Raising a 2-RDM bound without knowing the answer: 7 electrons in 7 orbitals of the chloromethyl radical with its C–H3 and C–H4 bonds stretched to 2.70 Å

The chloromethyl radical (CH₂Cl, SMILES [CH2]Cl), with its C–H3 and C–H4 bonds stretched from 1.07 to 2.70 Å. It lies in the yz plane. Bond lengths in Å: C–Cl 1.68. We keep 7 electrons in 7 localized ROHF/def2-SVP orbitals of the doublet, and freeze the other 18. Filled in the mean field: 1 = σ(C–Cl), 2 = s(C), 3 = s(H3) − s(H4). Half filled: 4 = px(C). Empty: 5 = s(H3) + s(H4), 6 = py(C), 7 = σ*(C–Cl).

H = Σ h_pq E_pq + ½ Σ (pq|rs)(E_pq E_rs − δ_qr E_ps), where E_pq = a_p†a_q + b_p†b_q, and a and b annihilate up and down electrons. Our bounds are for this finite model, defined by these rounded integrals, with h_pq = h_qp, (pq|rs) = (qp|rs) = (rs|pq) and all others zero. Repulsion integrals under 8 were replaced by their mean field. All energies are in millihartree.
h11 = −3087, h22 = −2819, h33 = −1653, h44 = −2620, h55 = −1621, h66 = −2541, h77 = −2293, h12 = −248, h15 = −76, h17 = −341, h25 = 282, h27 = −36, h36 = −338, h57 = −12
(11|11) = 666, (11|22) = 374, (11|33) = 189, (11|44) = 442, (11|55) = 185, (11|66) = 425, (11|77) = 559, (22|22) = 557, (22|33) = 241, (22|44) = 507, (22|55) = 243, (22|66) = 493, (22|77) = 431, (33|33) = 309, (33|44) = 214, (33|55) = 335, (33|66) = 241, (33|77) = 195, (44|44) = 553, (44|55) = 213, (44|66) = 482, (44|77) = 472, (55|55) = 373, (55|66) = 241, (55|77) = 194, (66|66) = 517, (66|77) = 455, (77|77) = 546
(12|12) = 16, (14|14) = 19, (16|16) = 17, (17|17) = 129, (23|23) = 27, (24|24) = 91, (25|25) = 34, (26|26) = 83, (27|27) = 45, (35|35) = 199, (36|36) = 43, (46|46) = 25, (47|47) = 28, (56|56) = 37, (67|67) = 28
(11|12) = 44, (11|15) = 39, (11|25) = −51, (11|27) = 60, (11|36) = 72, (11|57) = −19, (22|15) = 15, (22|17) = 109, (22|25) = −93, (22|27) = −43, (22|36) = 84, (22|57) = 23, (33|15) = −15, (33|17) = 25, (33|25) = 21, (33|27) = −9, (33|36) = −30, (33|57) = 10, (44|12) = 29, (44|15) = 18, (44|17) = 106, (44|25) = −85, (44|27) = 9, (44|36) = 86, (55|15) = −18, (55|17) = 24, (55|25) = 27, (55|27) = −13, (55|36) = −44, (55|57) = 12, (66|12) = 26, (66|15) = 14, (66|17) = 101, (66|25) = −73, (66|27) = 8, (66|36) = 86, (66|57) = 8, (77|12) = 32, (77|15) = 31, (77|17) = 52, (77|25) = −68, (77|27) = 33, (77|36) = 79
(12|17) = 19, (12|27) = 23, (12|36) = 9, (13|35) = −20, (14|24) = 22, (14|47) = 21, (15|17) = −8, (15|25) = −9, (15|36) = 10, (16|23) = 8, (16|26) = 19, (16|35) = 9, (16|67) = 18, (17|25) = −24, (17|36) = 24, (17|57) = 14, (23|26) = 30, (23|35) = 55, (23|56) = −28, (24|45) = −22, (24|47) = 23, (25|27) = 12, (25|36) = −33, (26|56) = −20, (26|67) = 22, (27|57) = −14, (35|56) = −78

We want a good lower bound on the energy E of the lowest doublet, and will compare with a trial state only at the end. The variational 2-RDM (two-electron reduced density matrix) lower bound, or bootstrap, is a semidefinite program. Its unknowns are the one- and two-body moments (expectation values), and it minimizes ⟨H⟩ under conditions that the true state meets. The moments that it finds, the minimizer, need not be those of any state. They can be taken real, and averaged over spin rotations and the changes of orbitals' signs that leave H unchanged. For an open shell, averaging over rotations makes the program smaller but the bound weaker. We start with the sum rules ⟨N⟩ = 7, ⟨E_pq N⟩ = 7⟨E_pq⟩ and ⟨S²⟩ = ¾, and with ⟨O†O⟩ ≥ 0 for every O that removes two electrons (the P condition), adds two (Q) or moves one (G). At each step we try further conditions, going on to larger ones, up to a limit, if none gains much. We shortlist them by their results, and from that list keep the cheapest that gains at least nine tenths as much as the best.

For orbital 1, say, α1 = a1†a1, β1 = b1†b1, α1′ = 1 − α1, n1 = E11, m1 = 2 − n1, q1 = n1 − 1, S1 is its spin, and z1, s1 and d1 project on zero, single and double occupation. Numbers are computed in floating point unless they are called proved. Proved bounds are rounded outwards. Unproved energies and gains can be off by 1 in their last digit, as we round them so that they add up. Working uses the printed numbers, an expectation value given without working uses the unrounded moments, and a 0 may be a small number rounded.

Step 1. P, Q and G give −11097.193. We show a few of the moments, rounded, in units of 10⁻⁴.
moment | meaning | minimizer
m3 | holes in orbital 3 | 7515
q4 | excess electrons in px(C) | −3671
n6 | electrons in py(C) | 3616
m3n6 | holes in orbital 3 times electrons in py(C) | 4727
m3q4 | holes in orbital 3 times excess electrons in px(C) | −2386
m3q5 | holes in orbital 3 times excess electrons in orbital 5 | 2378
S4·S5 | spin correlation of px(C) and orbital 5 | −2519
S3·S6 | spin correlation of orbital 3 and py(C) | −1747
S5·S6 | spin correlation of orbital 5 and py(C) | −1721
E53² | a pair from orbital 3 to orbital 5 | −3073
E52E63 | electrons from s(C) to orbital 5 and from orbital 3 to py(C) | 2919
E62² | a pair from s(C) to py(C) | −2418

Erdahl's T1 condition is ⟨O†O + OO†⟩ ≥ 0 for any sum O of products of three annihilators. The three-body terms cancel. T2 is like T1, but for products of a creator followed by two annihilators. The negative eigenvalues of the whole T1 matrix, over spin orbitals, add up to −12218 in those units, with most weight on products of the orbitals 345 (20%), 246 (8%), 236 (8%) and 147 (5%). Those of T2 add up to −49581, led by 4†35 (4%), 2†25 (3%), 6†36 (3%) and 2†23 (3%).

To find the numbered tests, we scan thousands of simple inequalities at the minimizer, and pick a few that it breaks, favouring short ones with a large estimated gain.

(1) An odd number of electrons in σ(C–Cl), s(C) and σ*(C–Cl) leaves a net spin. With Y = m1 + m2 − 2 q4 − n7 − 1 and T = S1 + S2 + S7, Y + 2Tz is odd, so its square is at least 1, and averaging over rotations gives 3Y² + 4T² ≥ 3.
⟨Y²⟩ = ⟨5 − m1 − m2 + 4 q4 + 3 n7 + 2 z1 + 2 z2 − 4 s4 + 2 d7 + 2 m1m2 − 4 m1q4 − 2 m1n7 − 4 m2q4 − 2 m2n7 + 4 q4n7⟩ = 50000 − 333 − 1338 + 4(−3671) + 3(312) + 2(127) + 2(593) − 4(6023) + 2(150) + 2(551) − 4(152) − 2(559) − 4(467) − 2(528) + 4(49) = 8877
⟨T²⟩ = ⟨¾ s1 + ¾ s2 + ¾ s7 + 2 S1·S2 + 2 S1·S7 + 2 S2·S7⟩ = ¾(79) + ¾(151) + ¾(11) + 2(−27) + 2(−5) + 2(3) ≈ 123
⟨3Y² + 4T² − 3⟩ = 3(8877) + 4(123) − 30000 = −2877, which is impossible.

(2) This tests the spins and occupations of s(C), px(C) and py(C) with the T1 operators u = a2a4b6 and v = a2b4a6, writing (u,v) for ⟨u†v + vu†⟩.
(u,u) = ⟨α2α4β6 + α2′α4′β6′⟩ = ⟨¼ m2 + ¼ n6 − ¼ m2q4 − ¼ m2n6 + ¼ q4n6 + ⅓ S2·S4 − ⅓ S2·S6 − ⅓ S4·S6⟩ = ¼(1338) + ¼(3616) − ¼(467) − ¼(1994) + ¼(−2040) + ⅓(−54) − ⅓(91) − ⅓(393) ≈ −66, which is already impossible
(v,v) = ⟨α2β4α6 + α2′β4′α6′⟩ = ⟨¼ m2 + ¼ n6 − ¼ m2q4 − ¼ m2n6 + ¼ q4n6 − ⅓ S2·S4 + ⅓ S2·S6 − ⅓ S4·S6⟩ = ¼(1338) + ¼(3616) − ¼(467) − ¼(1994) + ¼(−2040) − ⅓(−54) + ⅓(91) − ⅓(393) ≈ 31
(u,v) = ⟨−a4†b6†b4a6⟩ = ⟨⅔ S4·S6⟩ = ⅔(393) = 262
For O = u − v, (O,O) = −66 + 31 − 2(262) = −559, which is impossible.

Braces limit O to some orbitals. Three sets in braces give the orbitals for each of O's three factors. Doublet or quartet limits O to that spin. We can ask that a few orbitals have a positive reduced density matrix, with only the electron numbers and spins that the other orbitals can complete. Its higher moments are new unknowns, shared with any other condition on those orbitals.
A condition's cost is its number of Lagrange multipliers: one for an equation or inequality, and r(r + 1)/2 for each spin block with r rows, which makes 3724 for P, Q and G. Its least eigenvalue is that of its matrix at the current minimizer, in the moments' units, with a row for each distinct product of operators. Its gain is the rise in the bound when we add it and solve again. A density matrix has a row for each allowed state. Higher moments are chosen to make the least eigenvalue as large as possible, even where kept conditions share them.
To search for good orbitals for a type of condition, we estimate the gains of many choices, solve with up to three of the most promising, and list the best. Other candidates may just take the orbitals of a numbered test. In all we solve with 12 conditions, and list 6.
condition | cost | least eigenvalue | gain
(1) alone | 1 | – | 0.193
(2) alone | 1 | – | 1.466
T2 on {2,5} | 39 | −184 | 0.426
T2 on {4}†{3,6}{2,3,5} | 81 | −1052 | 1.081
density matrix of {2,4,5} | 105 | −26 | 3.479
doublet T1 on {2,3}{3,4,5,6}{3,4,5,6} | 406 | −1143 | 5.167
We keep doublet T1 on {2,3}{3,4,5,6}{3,4,5,6}, and the bound rises to −11092.026.

Step 2. The unit is now 10⁻³. From here on we mostly pick moments that have changed a lot, or that a test below depends on.
moment | meaning | last minimizer | minimizer
m2 | holes in s(C) | 134 | 111
S2·S5 | spin correlation of s(C) and orbital 5 | −25 | −34
S3·S4 | spin correlation of orbital 3 and px(C) | 119 | −29
S4·S5 | spin correlation of px(C) and orbital 5 | −252 | −99
E63 | an electron from orbital 3 to py(C) | 118 | 136

The negative eigenvalues of T1 add up to −602, led by 236 (8%), 167 (8%), 147 (8%) and 127 (7%). Those of T2 add up to −2580, led by 6†36 (5%), 2†25 (5%), 6†56 (4%) and 2†23 (4%).

(3) Let T = S2 + S5 + S7, the spin of s(C), orbital 5 and σ*(C–Cl), and X = s5 − s2 − s7. If just 5 is singly occupied, X = 1 and a spin is left over, so T² ≥ ¾. Otherwise X ≤ 0. So T² ≥ ¾X.
⟨T² − ¾X⟩ = ⟨(3/2) s2 + (3/2) s7 + 2 S2·S5 + 2 S2·S7 + 2 S5·S7⟩ = (3/2)(21) + (3/2)(2) + 2(−34) + 2(0) + 2(−9) = −51.5, which is impossible.

(4) The spin of orbital 5 can couple to s(C) only while that holds one electron, and S2·S5 is −¾ in a singlet and ¼ in a triplet. So S2·S5 ≥ −¾ s2.
⟨¾ s2 + S2·S5⟩ = ¾(21) + (−34) = −18.25, which is impossible.

(5) The spin of s(C) can't pair fully with orbitals 3 and 5 at once. They have spin j ≤ 1, and its product with a spin ½ is at least −(j + 1)/2. So S2·(S3 + S5) ≥ −s2.
⟨s2 + S2·S3 + S2·S5⟩ = 21 + (−26) + (−34) = −39, which is impossible.

We solve with 24 conditions, and list 12. From a long list like this one we also drop some at random, but never the best of all.
condition | cost | least eigenvalue | gain
(4) alone | 1 | – | 0.216
(5) alone | 1 | – | 0.430
density matrix of {2,5} | 15 | −5.8 | 0.635
T2 on {2,5} | 39 | −23 | 0.635
density matrix of {2,5,7} | 105 | −1.5 | 1.107
density matrix of {2,4,5} | 105 | −2.2 | 2.464
density matrix of {2,3,5} | 105 | −2.2 | 1.164
(3) for every choice of orbitals | 105 | – | 0.387
T1 on {1,2,3,5,6} | 875 | −19 | 2.704
density matrix of {2,4,5,7} | 943 | −0.60 | 4.688
T2 on {2,3,6,7}†{6,7}{1,2,5,6} | 2236 | −9.5 | 2.082
T1 on {6,7}{1,2,3,4,5}{2,3,4,5,6} | 2341 | −13 | 4.466
We keep the density matrix of {2,4,5,7}, and the bound rises to −11087.338.

Step 3. The unit is now 10⁻⁴.
moment | meaning | last minimizer | minimizer
s4 | px(C) singly occupied | 5533 | 4028
m1m2 | holes in σ(C–Cl) times holes in s(C) | 404 | 273
S3·S4 | spin correlation of orbital 3 and px(C) | −286 | 194
S5·S6 | spin correlation of orbital 5 and py(C) | −1961 | −2472
E63 | an electron from orbital 3 to py(C) | 1356 | 1977

The negative eigenvalues of T1 add up to −3853, led by 336 (12%), 127 (9%), 236 (8%) and 137 (7%).

(6) W = 3 S5·S6 + 2 S3·S6 vanishes unless py(C) has an unpaired electron. If only orbital 5 has one too, W ≥ −9/4, and if only 3 has, W ≥ −3/2. If both have, W is 5/4 in the quartet and −5/4 ± ½√7 in the doublets. So, rounding down, W ≥ −(21/8) s6.
⟨(21/8) s6 + 3 S5·S6 + 2 S3·S6⟩ = (21/8)(3896) + 3(−2472) + 2(−2283) = −1755, which is impossible.

(7) This tests the amplitude for moving two electrons from σ(C–Cl) and s(C) to orbital 3 and py(C) with the T1 operators u = a1a2a7, v = a1a5a7 and w = a3a6a7.
(u,u) = ⟨α1α2α7 + α1′α2′α7′⟩ = ⟨½ n7 + ¼ m1m2 − ¼ m1n7 − ¼ m2n7 + ⅓ S1·S2 + ⅓ S1·S7 + ⅓ S2·S7⟩ = −8, which is already impossible
(v,v) = ⟨α1α5α7 + α1′α5′α7′⟩ = ⟨¼ m1 + ¼ n7 − ¼ m1q5 − ¼ m1n7 + ¼ q5n7 + ⅓ S1·S5 + ⅓ S1·S7 + ⅓ S5·S7⟩ = −9, which is already impossible
(w,w) = ⟨α3α6α7 + α3′α6′α7′⟩ = ⟨½ m3 − ¼ m3n6 − ¼ m3n7 + ¼ n6n7 + ⅓ S3·S6 + ⅓ S3·S7 + ⅓ S6·S7⟩ = 1514
(u,v) = ⟨−a5†a2α1′ + a5†a2α7⟩ = ⟨−⅙ E52m1 + ⅙ E52n7 − ⅙ E51E12 − ⅙ E72E57⟩ = −8
(u,w) = ⟨a3†a6†a2a1⟩ = ⟨⅙ E31E62 − ⅙ E61E32⟩ = 201
(v,w) = ⟨a3†a6†a5a1⟩ = ⟨⅙ E31E65 − ⅙ E61E35⟩ = 183
For O = 5u + 5v − w, (O,O) = 25(−8) + 25(−9) + 1514 + 50(−8) − 10(201) − 10(183) = −3151, which is impossible.

Three-positivity is ⟨O†O⟩ ≥ 0 for every O with terms of degree one and three, with the three-body moments as new unknowns.
We solve with 12 conditions, and list 7.
condition | cost | least eigenvalue | gain
(7) alone | 1 | – | 0.359
(6) alone | 1 | – | 0.168
(7) with any coefficients | 6 | −63 | 0.396
T1 on {1,2,3,5,6} | 875 | −288 | 2.650
density matrix of {1,2,5,7} | 943 | −2.3 | 5.274
three-positivity on {1,2,7} | 1094 | −61 | 2.764
T1 on {6,7}{1,2,3,4,5}{2,3,4,5,6} | 2341 | −210 | 2.700
We keep the density matrix of {1,2,5,7}, and the bound rises to −11082.064.

Step 4. The unit is now 10⁻³.
moment | meaning | last minimizer | minimizer
s4 | px(C) singly occupied | 403 | 328
S3·S6 | spin correlation of orbital 3 and py(C) | −228 | −261
S4·S5 | spin correlation of px(C) and orbital 5 | −52 | −21
S5·S6 | spin correlation of orbital 5 and py(C) | −247 | −279
E63 | an electron from orbital 3 to py(C) | 198 | 227

The negative eigenvalues of T1 add up to −276, led by 236 (13%), 336 (12%), 147 (8%) and 137 (7%). Those of T2 add up to −1515, led by 6†36 (15%), 6†56 (14%), 5†36 (5%) and 2†23 (4%).

(8) W = 8 S3·S6 + 3 S5·S6 vanishes unless py(C) has an unpaired electron. If only orbital 3 has one too, W ≥ −6, and if only 5 has, W ≥ −9/4. If both have, W is 11/4 in the quartet and −25/4 or ¾ in the doublets. So W ≥ −(25/4) s6.
⟨(25/4) s6 + 8 S3·S6 + 3 S5·S6⟩ = (25/4)(405) + 8(−261) + 3(−279) ≈ −394, which is impossible.

We solve with 14 conditions, and list 9.
condition | cost | least eigenvalue | gain
(8) alone | 1 | – | 0.232
density matrix of {3,5,6} | 105 | −4.4 | 1.342
density matrix of {2,3,5,6} | 943 | −1.2 | 4.005
three-positivity on {3,5,6} | 1094 | −50 | 1.284
quartet T2 on {1,2,3,5,6} | 1275 | −64 | 1.520
T2 on {1,2,5,6}†{3,5}{1,2,3,5,6} | 2486 | −60 | 1.681
all of T1 | 6958 | −22 | 5.077
quartet T2 on {1,2,3,4,5,6}†{1,3,4,5,6,7}{2,3,4,5,6,7} | 8001 | −65 | 2.754
T2 on {1,2,3,5,6,7}†{3,5,6}{1,2,3,5} | 8745 | −64 | 3.549
We keep all of T1, and the bound rises to −11076.987.

Step 5.
moment | meaning | last minimizer | minimizer
m2 | holes in s(C) | 89 | 82
n6 | electrons in py(C) | 484 | 413
S3·S4 | spin correlation of orbital 3 and px(C) | 37 | −47
S4·S5 | spin correlation of px(C) and orbital 5 | −21 | −94
E62² | a pair from s(C) to py(C) | −119 | −142

The whole T1 matrix has hardly any negative part. The negative eigenvalues of T2 add up to −581, led by 6†36 (32%), 6†56 (31%), 2†23 (4%) and 2†26 (3%).

(9) Let T = S2 + S6, the spin of s(C) and py(C), and R = S − T. They must couple to spin ½, so T·S = ½(S² + T² − R²) is 0 if T² = 0, and otherwise has these ranges: T² = ¾, −¼ to ¾; T² = 2, −½ to 1. So T² + 3 T·S ≥ 0.
⟨T²⟩ = ⟨¾ s2 + ¾ s6 + 2 S2·S6⟩ = ¾(29) + ¾(336) + 2(−3) ≈ 268
⟨T·R⟩ = ⟨S1·S2 + S2·S3 + S2·S4 + S2·S5 + S2·S7 + S1·S6 + S3·S6 + S4·S6 + S5·S6 + S6·S7⟩ = −1 + (−12) + (−3) + (−2) + 0 + (−2) + (−222) + 4 + (−248) + (−1) = −487
With T·S = T² + T·R, ⟨T² + 3 T·S⟩ = ⟨4 T² + 3 T·R⟩ = 4(268) + 3(−487) = −389, which is impossible.

T2′ extends T2 by letting each of its two squares add its own single annihilators, on any of the same orbitals, to O.
We solve with 11 conditions, and list 8.
condition | cost | least eigenvalue | gain
(9) alone | 1 | – | 0.660
(9) for every choice of orbitals | 21 | – | 0.778
density matrix of {2,3,5,6} | 943 | −1.2 | 2.620
T1 on {1,2,3,4,5,6} | 2695 | 0.07 | 0.000
T2 on {1,2,3,5,6,7}†{2,3,5}{3,5,6} | 4236 | −50 | 0.996
quartet T2 | 10878 | −52 | 1.565
T2′ on {1,2,3,5,6,7}†{1,2,3,5,7}{1,2,3,5,7} | 15033 | −16 | 1.235
T2′ on {1,2,3,4,5,6} | 30201 | −53 | 2.668
We keep the density matrix of {2,3,5,6}, and the bound rises to −11074.367.

Step 6. The unit is now 10⁻⁴.
moment | meaning | last minimizer | minimizer
S3·S4 | spin correlation of orbital 3 and px(C) | −468 | −1627
S3·S6 | spin correlation of orbital 3 and py(C) | −2216 | −1271
S4·S5 | spin correlation of px(C) and orbital 5 | −944 | −2056
E53² | a pair from orbital 3 to orbital 5 | −1161 | −1548
E23E53 | electrons from orbital 3 to s(C) and from orbital 3 to orbital 5 | 222 | 45

The negative eigenvalues of T2 add up to −709, led by 2†17 (9%), 1†13 (8%), 7†27 (6%) and 2†26 (6%).

We solve with 4 conditions, and list 3.
condition | cost | least eigenvalue | gain
density matrix of {1,2,4,7} | 943 | −0.41 | 0.627
three-positivity on {1,2,4,6,7} | 21330 | −32 | 1.265
T2′ on {1,2,3,4,5,6} | 30201 | −50 | 0.478
We keep three-positivity on {1,2,4,6,7}, and the bound rises to −11073.102.

We stop here, as the conditions' gains have become small next to their total so far.

How much is still missing? The bound has risen by 24.091, while the sum of T2's negative eigenvalues, in units of 10⁻⁴, has gone from −49581 to −325. But that sum can't see what T2 itself misses, so a small one doesn't mean a small gap. To know, we need an upper bound.
A configuration lists the number of electrons in each orbital. The upper bound comes from a trial state, here the lowest doublet eigenvector, at −11069.632. Its main configurations, with their weights rounded down, are 2211100 90.9%, 2201110 2.9%, 2111200 2.2%, 2011120 1.7%, 0211102 0.54%, 1211200 0.36%. So the gap was 27.561 and is now 3.470, with 87% of it closed.

These six additions cost 31523. Leaving out each addition in turn would lose 0.000, 1.054, 0.806, 2.220, 2.766 and 1.265. So doublet T1 on {2,3}{3,4,5,6}{3,4,5,6} could now be dropped. For comparison, P, Q and G would leave 11.013 with all of T1 at a cost of 6958, or 3.843 with all of T2′ at a cost of 74781.

For the member of the multiplet with Sz = S, which S₊ annihilates, instead of the average over rotations, P, Q and G alone would cost 10675 and leave an energy gap of 20.970.

For the conditions that we kept, the Lagrange multipliers write H as a constant plus terms with nonnegative expectation values (a sum-of-squares certificate, too long to print). Rounding them and the trial state, checking in exact arithmetic and rounding the result outwards proves −11073.102 ≤ E ≤ −11069.632.
Evaluating the certificate in the trial state shows where the remaining gap is, rounded so as to add up: 0.022 in P, 0.157 in Q, 0.359 in G, 0.300 in the density matrix of {2,4,5,7}, 0.115 in the density matrix of {1,2,5,7}, 1.468 in all of T1, 0.636 in the density matrix of {2,3,5,6} and 0.413 in three-positivity on {1,2,4,6,7}. The other condition has under 0.001.